Limits on short-range order in an alloy on the bcc lattice

The infinite bcc lattice consists of the integer points (x, y, z) with all three coordinates even or all odd, with metric R² = x² + y² + z². A fraction θ of the sites hold solute atoms (n = 1), and the rest host atoms (n = 0). Each symmetry class of pairs has a mean P = ⟨nᵢnⱼ⟩ and a Warren–Cowley parameter α = (P − θ²)/(θ − θ²).

class | R² | example | pairs per site
1 | 3 | (0,0,0) to (1,1,1) | 4
3 | 8 | (0,0,0) to (2,2,0) | 6
4 | 11 | (0,0,0) to (3,1,1) | 12

Bound α₄ from both sides, over all arrangements with (θ, α₁, α₃) = (1/5, 0.7, 0.6), (1/4, −0.1, 0.8), (1/4, −0.25, 0.1) or (1/5, −0.1, 0.2).

An inequality that holds in every state of a small cluster can be averaged over all the cluster's symmetry images. That makes it a linear constraint on the moments (θ, P₁, P₃, P₄) in any configuration, periodic or not. Below, a, b, c, … are the values on a cluster's sites, in order, and brackets give the classes of their pairs. Coexisting domains of periodic structures attain any weighted mean of their moments.

For (1/5, 0.7, 0.6), P = (1 + 4α)/25.
Trivially P₁ ≥ 0, so α₁ ≥ −1/4. Let I be the pure host, with moments (0, 0, 0, 0). Let II be solute atoms only at (0,0,−2), (2,0,−2), (0,2,−2), (2,2,−2), (0,0,0), (2,0,0), (0,2,0), (2,2,0), (5,1,1), (1,5,1), (1,−1,3), (−1,1,3), (1,1,3), (3,1,3), (5,1,3), (1,3,3), (1,5,3), with periods (4,4,4), (4,−4,4), (−4,4,4) (64-site cell, space group Im-3m), with moments (17/64, 0, 1/16, 3/32). The mixture (21/85) I + (64/85) II attains it.
On the pair a (0,0,0), b (1,1,1) [in class 1], L₁ = ⟨a(1−b)⟩ = θ − P₁ ≥ 0.
P₁ = θ − L₁ ≤ 1/5, so α₁ ≤ 1. Let III be the pure solute, with moments (1, 1, 1, 1). The mixture (4/5) I + (1/5) III attains it.

Now fix α₁ = 0.7, so that P₁ = 19/125.
On the triangle a (0,0,0), b (2,2,0), c (1,1,1) [ac, bc in class 1; ab in 3], the integer N = a+b−c has ⟨N⟩ = θ and ⟨N²⟩ = 3θ − 4P₁ + 2P₃, so N(N−1) ≥ 0 gives L₂ = θ − 2P₁ + P₃ ≥ 0.
P₃ = 2P₁ + L₂ − θ ≥ 13/125, so α₃ ≥ 2/5. Let IV be solute atoms only where x − z ≡ 0, 2 mod 8 (4-site cell, space group Cmme), with moments (1/2, 3/8, 1/4, 5/24). The mixture (76/125) I + (48/125) IV + (1/125) III attains it.
On (0,0,0), (2,2,0) [in class 3], L₃ = ⟨b(1−a)⟩ = θ − P₃ ≥ 0.
P₃ = θ − L₃ ≤ 1/5, so α₃ ≤ 1. Let V be solute atoms only where x ≡ 0 mod 2 (2-site cell, B2 order), with moments (1/2, 0, 1/2, 0). The mixture (94/125) I + (12/125) V + (19/125) III attains it.

Now fix α₃ = 0.6, so that P₁ = 19/125 and P₃ = 17/125.
On a (−1,1,−1), b (0,0,0), c (2,0,0), d (0,2,0), e (2,2,0), f (−1,1,1), g (1,1,1) [ab, ad, bf, bg, cg, df, dg, eg in 1; af, bc, bd, ce, de, fg in a further class 2, with R² = 4; ag, be, cd in 3; ac, ae, cf, ef in 4], N = a−b+c−d+e+f−g has ⟨N⟩ = θ and ⟨N²⟩ = 7θ − 8P₁ − 6P₃ + 8P₄, so N(N−1) ≥ 0 gives L₄ = 3θ − 4P₁ − 3P₃ + 4P₄ ≥ 0.
P₄ = (4P₁ + 3P₃ + L₄ − 3θ)/4 ≥ 13/125, so α₄ ≥ 2/5. Let VI be solute atoms only where x + y − z ≡ 0, 1, 2, 3, 4 mod 10 (10-site cell, space group R-3m), with moments (1/2, 7/20, 3/10, 1/5). The mixture (16/25) I + (8/25) VI + (1/25) III attains it.
On a (1,1,−1), b (0,0,0), c (2,2,0), d (1,−1,1), e (−1,1,1), f (2,0,2), g (0,2,2) [ab, ac, bd, be, df, eg in 1; ad, ae, bc, bf, bg, cf, cg, de, fg in 3; af, ag, cd, ce, dg, ef in 4], N = b+c+f+g−a−d−e has ⟨N⟩ = θ and ⟨N²⟩ = 7θ − 12P₁ + 18P₃ − 12P₄, so N(N−1) ≥ 0 gives L₅ = θ − 2P₁ + 3P₃ − 2P₄ ≥ 0.
P₄ = (θ − 2P₁ + 3P₃ − L₅)/2 ≤ 19/125, so α₄ ≤ 7/10. Let VII be solute atoms only at (0,0,0), with periods (1,1,1), (−1,3,−1), (−1,−1,3) (4-site cell, space group R-3m), with moments (1/4, 1/16, 0, 1/16). The mixture (76/125) I + (32/125) VII + (17/125) III attains it. These bounds on α₄ span 24% of a lone pair's range, −1/4 to 1. They rule out α₄ = 0.

For (1/4, −0.1, 0.8), P = (1 + 3α)/16, so P₁ = 7/160 and P₃ = 17/80.
On a cluster of 14 sites, optimized weights (not listed), checked on all 2¹⁴ states, give L₆ = 18θ − 29P₁ − 18P₃ + 34P₄ ≥ 0.
P₄ = (29P₁ + 18P₃ + L₆ − 18θ)/34 ≥ 19/1088, so α₄ ≥ −49/204. Let VIII be solute atoms only where x + y − z ≡ 0, 1, 2 mod 8 (8-site cell, space group R-3m), with moments (3/8, 3/16, 3/16, 1/16). The mixture (83/180) I + (7/45) VIII + (41/120) V + (1/24) VI only reaches −32/135.
On the sites of L₄, N = a+b−c+d−e+f−g has ⟨N⟩ = θ and ⟨N²⟩ = 7θ + 8P₁ − 6P₃ − 8P₄, so N(N−1) ≥ 0 gives L₇ = 3θ + 4P₁ − 3P₃ − 4P₄ ≥ 0.
P₄ = (3θ + 4P₁ − 3P₃ − L₇)/4 ≤ 23/320, so α₄ ≤ 1/20. Let IX be solute atoms only where x + y + z ≡ 0, 2 mod 5 (5-site cell, space group R-3m), with moments (2/5, 1/20, 1/5, 1/5). The mixture (159/320) I + (3/16) IX + (9/32) V + (11/320) III attains it. These bounds on α₄ span 22% of a lone pair's range, −1/3 to 1.

For (1/4, −0.25, 0.1), P = (1 + 3α)/16, so P₁ = 1/64 and P₃ = 13/160.
Trivially P₄ ≥ 0, so α₄ ≥ −1/3. Let X be solute atoms only at (0,−2,0), (0,0,0), (1,−1,1), (3,3,1), (−1,3,3), (1,3,3), with periods (4,4,0), (4,0,4), (0,4,4) (32-site cell, space group I4/mmm), with moments (3/16, 1/16, 1/48, 0). Let XI be solute atoms only at (0,0,0), (4,0,0), (0,4,0), (−1,−1,1), (2,2,2), (1,1,3), with periods (3,3,3), (3,−3,3), (−3,3,3) (27-site cell, space group I4/mmm), with moments (2/9, 2/27, 1/81, 1/81). Let XII be solute atoms only at (0,0,0), with periods (0,2,0), (2,0,2), (2,0,−2) (4-site cell, space group P4/mmm), with moments (1/4, 0, 1/12, 0). Let XIII be solute atoms only at (1,1,−1), (0,0,0), (1,−1,1), (−1,1,1), (1,1,1), (3,3,1), (3,1,3), (−1,3,3), (1,3,3), with periods (4,4,0), (4,0,4), (0,4,4) (32-site cell, space group Fm-3m), with moments (9/32, 1/16, 1/8, 0). The mixture (27/940) X + (297/3760) XI + (575/752) XII + (6/47) XIII only reaches −694/2115.
On a cluster of 17 sites, optimized weights (not listed), checked on all 2¹⁷ states, give L₈ = 10θ + 32P₁ − 7P₃ − 21P₄ ≥ 0.
P₄ = (10θ + 32P₁ − 7P₃ − L₈)/21 ≤ 389/3360, so α₄ ≤ 179/630. Let XIV be solute atoms only where x − 4y + z ≡ 0, 2 mod 12 (6-site cell, space group C2/m), with moments (1/3, 1/24, 1/9, 1/6). The mixture (503/2720) I + (8/17) II + (261/1360) XIV + (83/544) IX only reaches 4/17. These bounds on α₄ span 46% of a lone pair's range, −1/3 to 1.

For (1/5, −0.1, 0.2), P = (1 + 4α)/25, so P₁ = 3/125 and P₃ = 9/125.
Trivially P₄ ≥ 0, so α₄ ≥ −1/4. The mixture (187/875) I + (16/175) X + (352/875) XII + (256/875) XIII attains it.
On a cluster of 18 sites, optimized weights (not listed), checked on all 2¹⁸ states, give L₉ = 93θ + 192P₁ − 38P₃ − 196P₄ ≥ 0.
P₄ = (93θ + 192P₁ − 38P₃ − L₉)/196 ≤ 2559/24500, so α₄ ≤ 1579/3920. The mixture (876/2125) I + (64/2125) II + (198/425) XIV + (39/425) IX only reaches 25/68. These bounds on α₄ span 52% of a lone pair's range, −1/4 to 1.

The searches whose results were kept took 3 s.